A rational local energy for a cosh-type well in four-dimensional hyperbolic space

(a) A particle in four-dimensional hyperbolic space of curvature −1 has H = −∇² + V with V = 4 cosh⁴r + 2 sech⁶r (ħ²/2m = 1), where r is the distance from a fixed point. E₀ is its lowest energy. Bound E₀ by Barta's inequality, with a polynomial factor in the positive function, and by a trial state.
(b) As in (a), with V = 4 cosh⁴r + 10 sech⁶r.

Bounds are rounded outwards (lower ones down, upper ones up). Gaps and percentages come from the rounded numbers as printed.

(a) The ground state has no node, so work among radial states. Here ∇²ψ = ψ″ + 3ψ′ coth r, with weight sinh³r. Put y = sech²r ∈ (0, 1], so that y′ = −2y tanh r, tanh²r = 1 − y and V = 4/y² + 2y³.

If ψ > 0 and U = Hψ/ψ, the energy of any gψ is ∫ψ²(g′² + Ug²) with the same weight, so E₀ ≥ inf U.

Take ψ = φ = sech⁵r. Then
  ψ′/φ = −5 tanh r
  ∇²ψ/φ = 10 − 30y
  U = 4/y² − 10 + 30y + 2y³
  y²(U − 155/8) = 4 − 235y²/8 + 30y³ + 2y⁵ = (y − 5/8)²(645/64 + 1035y/32 + 5y²/2 + 2y³) + (259/4096 − 75y/2048) ≥ 0
so E₀ ≥ 155/8 > 19.37.

Take ψ = (1 − y/2)φ with φ = sech⁶r. Then
  ψ′/φ = (4y − 6) tanh r
  ∇²ψ/φ = 18 − 62y + 36y²
  U = (4/y² − 2/y − 18 + 62y − 36y² + 2y³ − y⁴)/(1 − y/2)
  y²(2 − y)(U − 81/4) = 8 − 4y − 153y²/2 + 577y³/4 − 72y⁴ + 4y⁵ − 2y⁶ = (y − 3/5)²[y(1 − y)(1744/25 + 2y/5 + 2y²) + (20 − 4659y/500)] + (y − 4/5)² + (4/25 − 1989y/12500) ≥ 0
so E₀ ≥ 81/4 = 20.25.

Take ψ = (1 − 36y/25 + 3y²/5)φ with φ = sech⁸r. It is positive, as 1 − 36y/25 + 3y²/5 = (3/5)(y − 6/5)² + 17/125. Then
  ψ′/φ = (−8 + 72y/5 − 36y²/5) tanh r
  ∇²ψ/φ = 40 − 864y/5 + 1116y²/5 − 468y³/5
  U = (4/y² − 144/(25y) − 188/5 + 864y/5 − 1116y²/5 + 478y³/5 − 72y⁴/25 + 6y⁵/5)/(1 − 36y/25 + 3y²/5)
  y²(25 − 36y + 15y²)(U − 107/5) = 100 − 144y − 1475y² + 25452y³/5 − 5901y⁴ + 2390y⁵ − 72y⁶ + 30y⁷ = (y − 5/6)²[y(y − 11/20)²(93421/40 + 11y + 30y²) + (20431/36)(y − 1/2)² + 217/432 + 548393y/432000] + 4(y − 1/2)² + (949/7776 − 625y/7776) ≥ 0
so E₀ ≥ 107/5 = 21.4.

Upper bound. The mean energy of any trial state is at least E₀. The state ψ = (sech r)^a has ⟨yⁿ⁺¹⟩/⟨yⁿ⟩ = (2a + 2n − 3)/(2a + 2n + 1), and kinetic energy 4a²/(2a + 1). So ⟨H⟩ = 4a²/(2a + 1) + 4(2a − 1)(2a − 3)/((2a − 7)(2a − 5)) + 2(2a − 1)(2a − 3)/((2a + 3)(2a + 5)), which has a minimum near a = 6.55, and a = 7 gives E₀ ≤ 196/15 + 572/63 + 286/323 < 23.04.

A more flexible state does better. Take ψ = (1 − 5y/6)φ with φ = (sech r)^(17/2), so that ψ′/φ = (35y/4 − 17/2) tanh r. Averaging over the normalized φ², ⟨yⁿ⁺¹⟩/⟨yⁿ⟩ = (n + 7)/(n + 9), so ⟨1/y²⟩ = 28/15, ⟨1/y⟩ = 4/3, ⟨y⟩ = 7/9, ⟨y²⟩ = 28/45, ⟨y³⟩ = 28/55, ⟨y⁴⟩ = 14/33 and ⟨y⁵⟩ = 14/39. Then
  norm = ⟨1 − 5y/3 + 25y²/36⟩ = 1 − 35/27 + 35/81 = 11/81
  kinetic = ⟨289/4 − 221y + 3605y²/16 − 1225y³/16⟩ = 289/4 − 1547/9 + 5047/36 − 1715/44 = 625/396
  potential = ⟨4/y² − 20/(3y) + 25/9 + 2y³ − 10y⁴/3 + 25y⁵/18⟩ = 112/15 − 80/9 + 25/9 + 56/55 − 140/99 + 175/351 = 5630/3861
and E₀ ≤ (625/396 + 5630/3861)/(11/81) = 140685/6292 < 22.36.

So 21.40 ≤ E₀ ≤ 22.36, a gap of 5.9% of the zero-point energy (16.2). Numerically (uncertified) E₀ ≈ 22.178. On the same scale the lower bounds 19.37, 20.25 and 21.40 miss it by 17%, 12% and 4.8%, and the upper bounds 23.04 and 22.36 by 5.3% and 1.1%.

(b) Put y = sech²r ∈ (0, 1], so that y′ = −2y tanh r, tanh²r = 1 − y and V = 4/y² + 10y³.

Take ψ = φ = sech⁵r. Then
  ψ′/φ = −5 tanh r
  ∇²ψ/φ = 10 − 30y
  U = 4/y² − 10 + 30y + 10y³
  y²(U − 21) = 4 − 31y² + 30y³ + 10y⁵ = (y − 3/5)²(141/25 + 204y/5 + 12y² + 10y³) + 8(y − 99/200)² + 47/5000 ≥ 0
so E₀ ≥ 21.

Take ψ = (1 − 2y/3)φ with φ = (sech r)^(37/6). Then
  ψ′/φ = (49y/9 − 37/6) tanh r
  ∇²ψ/φ = 703/36 − 7811y/108 + 2695y²/54
  U = (4/y² − 8/(3y) − 703/36 + 7811y/108 − 2695y²/54 + 10y³ − 20y⁴/3)/(1 − 2y/3)
  y²(3 − 2y)(U − 68/3) = 12 − 8y − 1519y²/12 + 9443y³/36 − 2695y⁴/18 + 30y⁵ − 20y⁶ = (1 − y)[y(y − 7/12)²(5345/36 + 40y/3 + 20y²) + (3319/72)(y − 1/2)² + (137/288 − 2201y/5184)] ≥ 0
so E₀ ≥ 68/3 > 22.66.

Upper bound. The state ψ = (sech r)^a has ⟨yⁿ⁺¹⟩/⟨yⁿ⟩ = (2a + 2n − 3)/(2a + 2n + 1), and kinetic energy 4a²/(2a + 1). So ⟨H⟩ = 4a²/(2a + 1) + 4(2a − 1)(2a − 3)/((2a − 7)(2a − 5)) + 10(2a − 1)(2a − 3)/((2a + 3)(2a + 5)), which has a minimum near a = 6.28, and a = 6 gives E₀ ≤ 144/13 + 396/35 + 66/17 = 203226/7735 < 26.28.

A more flexible state does better. Take ψ = (1 − 7y/8)φ with φ = sech⁸r, so that ψ′/φ = (35y/4 − 8) tanh r. Averaging over the normalized φ², ⟨yⁿ⁺¹⟩/⟨yⁿ⟩ = (2n + 13)/(2n + 17), so ⟨1/y²⟩ = 65/33, ⟨1/y⟩ = 15/11, ⟨y⟩ = 13/17, ⟨y²⟩ = 195/323, ⟨y³⟩ = 65/133, ⟨y⁴⟩ = 65/161 and ⟨y⁵⟩ = 39/115. Then
  norm = ⟨1 − 7y/4 + 49y²/64⟩ = 1 − 91/68 + 9555/20672 = 2563/20672
  kinetic = ⟨64 − 204y + 3465y²/16 − 1225y³/16⟩ = 64 − 156 + 675675/5168 − 11375/304 = 1711/1292
  potential = ⟨4/y² − 7/y + 49/16 + 10y³ − 35y⁴/2 + 245y⁵/32⟩ = 260/33 − 105/11 + 49/16 + 650/133 − 325/46 + 1911/736 = 23165/12768
and E₀ ≤ (1711/1292 + 23165/12768)/(2563/20672) < 25.32.

So 22.66 ≤ E₀ ≤ 25.32, a gap of 19% of the zero-point energy (13.7). Numerically (uncertified) E₀ ≈ 25.030. On the same scale the lower bounds 21.00 and 22.66 miss it by 29% and 17%, and the upper bounds 26.28 and 25.32 by 9.1% and 2.1%.